The total spin of the ground state of a Heisenberg magnet on a graph of eight sites and eleven bonds

Site i has spin sᵢ and spin vector Sᵢ (ħ = 1). How large can the total spin of a ground state be, and how much does a larger spin cost?
  (a) H = S₁·S₂ + S₁·S₃ + S₁·S₄ + S₂·S₅ + S₃·S₄ + S₃·S₆ + S₄·S₆ + S₄·S₇ + S₅·S₈ + S₆·S₇ + S₇·S₈, with spin 1 on sites 1, 4 and 7; 1/2 on sites 2, 3, 5, 6 and 8
  (b) H = S₁·S₂ + S₁·S₃ + S₁·S₄ + S₂·S₅ + S₃·S₄ + S₃·S₆ + S₄·S₆ + S₄·S₇ + S₅·S₈ + S₆·S₇ + S₇·S₈, with all spins 1/2

(a) First take the state with
  S₄ and S₁ + S₇ (spin 2) coupled to spin 1 up, with scalar product −3 and ⟨S₁ᶻ⟩ = ⟨S₇ᶻ⟩ = 3/4, ⟨S₄ᶻ⟩ = −1/2
  S₅ and S₂ + S₈ (spin 1) coupled to spin 1/2 down, with scalar product −1 and ⟨S₂ᶻ⟩ = ⟨S₈ᶻ⟩ = −1/3, ⟨S₅ᶻ⟩ = 1/6
  the singlet S₃·S₆ = −3/4
In a group of sites at its largest spin p, Sᵢ acts as sᵢ/p times the group's spin, and an inner bond gives sᵢsⱼ. The moments follow from a rule: if spins p and q are coupled to total spin S with Sᶻ = S, the first has the mean z component [S(S+1) + p(p+1) − q(q+1)]/(2S + 2). A bond between separate factors of the state gives ⟨Sᵢᶻ⟩⟨Sⱼᶻ⟩. This gives ⟨H⟩ = (3/4)·(−1/3) − 3/2 − 1/2 − 3/4 − 3/2 − 1/2 + (3/4)·(−1/3) = −21/4 = −5.25.

Over all pairs of a group with total spin S, Σ Sᵢ·Sⱼ = [S(S+1) − Σ sᵢ(sᵢ+1)]/2. Two groups of sites whose spins add up to p and q have, at total spin S, a scalar product of at least [S(S+1) − p(p+1) − q(q+1)]/2. When a block's field μ equals one of its allowed values of S, S(S+1)/2 − μS is least there. A multiplet of spin 7/2 or more has a member with Σᵢ Sᵢᶻ ≥ 7/2. On it, write H as the sum of the left sides in
  (1/2)(−S₃ᶻ) ≥ −1/4
  (3/2)(−S₅ᶻ) ≥ −3/4
  (1/2)(−S₆ᶻ) ≥ −1/4
  S₁·S₂ − (3/2)(S₁ + S₂)ᶻ ≥ (15/4 − 2 − 3/4)/2 − 9/4 = −7/4
  S₃·S₆ − (S₃ + S₆)ᶻ ≥ (2 − 2·(3/4))/2 − 1 = −3/4
  S₇·S₈ − (3/2)(S₇ + S₈)ᶻ ≥ −7/4
  S₅·(S₂ + S₈) − (3/2)(S₂ + S₅ + S₈)ᶻ ≥ (15/4 − 3/4 − 2)/2 − 9/4 = −7/4
  S₁·S₃ + S₁·S₄ + S₃·S₄ − (3/2)(S₁ + S₃ + S₄)ᶻ ≥ (15/4 − 2·2 − 3/4)/2 − 9/4 = −11/4
  S₄·S₆ + S₄·S₇ + S₆·S₇ − (3/2)(S₄ + S₆ + S₇)ᶻ ≥ −11/4
  3Σᵢ Sᵢᶻ ≥ 21/2
The shared terms add up: −1/2 − 1 − 1·(3/2) + 3 = 0 for S₃ᶻ, S₆ᶻ; −3/2 − 1·(3/2) + 3 = 0 for S₅ᶻ; −1·(3/2) − 1·(3/2) + 3 = 0 for S₁ᶻ, S₂ᶻ, S₇ᶻ, S₈ᶻ, S₄ᶻ. So its energy is at least −9/4 = −2.25.

Every ground state therefore has spin at most 5/2, and reaching spin 7/2 costs at least −9/4 + 21/4 = 3. Numerically (uncertified) the two energies are −6.313 and −1.524, so that is 63% of the true cost.

(b) First take 5a + 4b + 2c − d, where a = (1,2)(3,6)(4,7)(5,8), b = (1,4)(2,5)(3,6)(7,8), c = (1,7)(2,3)(4,6)(5,8), d = (1,5)(2,7)(3,6)(4,8) are products of singlets (↑↓ − ↓↑)/√2. Between two of them, Sᵢ·Sⱼ is −3/4 or 3/4 times the overlap if their bonds link i to j in an odd or even number of steps, and otherwise 0. So
  ⟨a|H|a⟩ = (3/4)(−1 − 1 − 1 − 1) = −3
  ⟨a|b⟩ = 1/4, ⟨a|H|b⟩ = (3/16)(−1 − 1 − 1 − 1 − 1 − 1 − 1) = −21/16
  ⟨a|c⟩ = −1/4, ⟨a|H|c⟩ = (−3/16)(−1 + 1 + 1 + 1 − 1 − 1 − 1 − 1 + 1) = 3/16
  ⟨a|d⟩ = 1/4, ⟨a|H|d⟩ = (3/16)(−1 − 1 + 1 − 1 − 1 − 1 + 1) = −9/16
  ⟨b|H|b⟩ = (3/4)(−1 − 1 − 1 − 1) = −3
  ⟨b|c⟩ = 1/8, ⟨b|H|c⟩ = (3/32)(1 − 1 − 1 − 1 + 1 − 1 − 1 + 1 − 1 − 1 − 1) = −15/32
  ⟨b|d⟩ = 1/4, ⟨b|H|d⟩ = (3/16)(1 − 1 − 1 − 1 + 1 − 1 − 1) = −9/16
  ⟨c|H|c⟩ = (3/4)(−1 − 1) = −3/2
  ⟨c|d⟩ = 1/8, ⟨c|H|d⟩ = (3/32)(1 − 1 − 1 − 1 + 1 − 1 − 1 + 1 − 1 − 1 − 1) = −15/32
  ⟨d|H|d⟩ = (3/4)(−1) = −3/4
and ⟨H⟩ = [25·(−3) + 40·(−21/16) + 20·(3/16) − 10·(−9/16) + 16·(−3) + 16·(−15/32) − 8·(−9/16) + 4·(−3/2) − 4·(−15/32) − 3/4]/[25 + 40·(1/4) + 20·(−1/4) − 10·(1/4) + 16 + 16·(1/8) − 8·(1/4) + 4 − 4·(1/8) + 1] = −29/8 = −3.625.

A multiplet of spin 2 or more has a member with Σᵢ Sᵢᶻ ≥ 2. On it, write H as the sum of the left sides in
  S₁·S₂ − (S₁ + S₂)ᶻ ≥ −3/4
  S₂·S₅ − (S₂ + S₅)ᶻ ≥ −3/4
  S₃·S₆ − (S₃ + S₆)ᶻ ≥ −3/4
  S₅·S₈ − (S₅ + S₈)ᶻ ≥ −3/4
  S₇·S₈ − (S₇ + S₈)ᶻ ≥ −3/4
  (1/3)[S₁·S₃ + S₁·S₄ + S₃·S₄] ≥ (1/3)(3/4 − 3·(3/4))/2 = −1/4
  (2/3)[S₁·S₃ + S₁·S₄ + S₃·S₄ − (3/2)(S₁ + S₃ + S₄)ᶻ] ≥ (2/3)[(15/4 − 3·(3/4))/2 − 9/4] = −1
  (1/3)[S₄·S₆ + S₄·S₇ + S₆·S₇] ≥ −1/4
  (2/3)[S₄·S₆ + S₄·S₇ + S₆·S₇ − (3/2)(S₄ + S₆ + S₇)ᶻ] ≥ −1
  2Σᵢ Sᵢᶻ ≥ 4
Here −1 − (2/3)·(3/2) + 2 = 0 for S₁ᶻ, S₃ᶻ, S₆ᶻ, S₇ᶻ; −1 − 1 + 2 = 0 for S₂ᶻ, S₅ᶻ, S₈ᶻ; 1/3 + 2/3 = 1 for S₁·S₃, S₁·S₄, S₃·S₄, S₄·S₆, S₄·S₇, S₆·S₇; −(2/3)·(3/2) − (2/3)·(3/2) + 2 = 0 for S₄ᶻ. So its energy is at least −9/4 = −2.25.

Every ground state therefore has spin at most 1, and reaching spin 2 costs at least −9/4 + 29/8 = 11/8 = 1.375. Numerically the two energies are −3.702 and −1.727, so that is 70% of the true cost.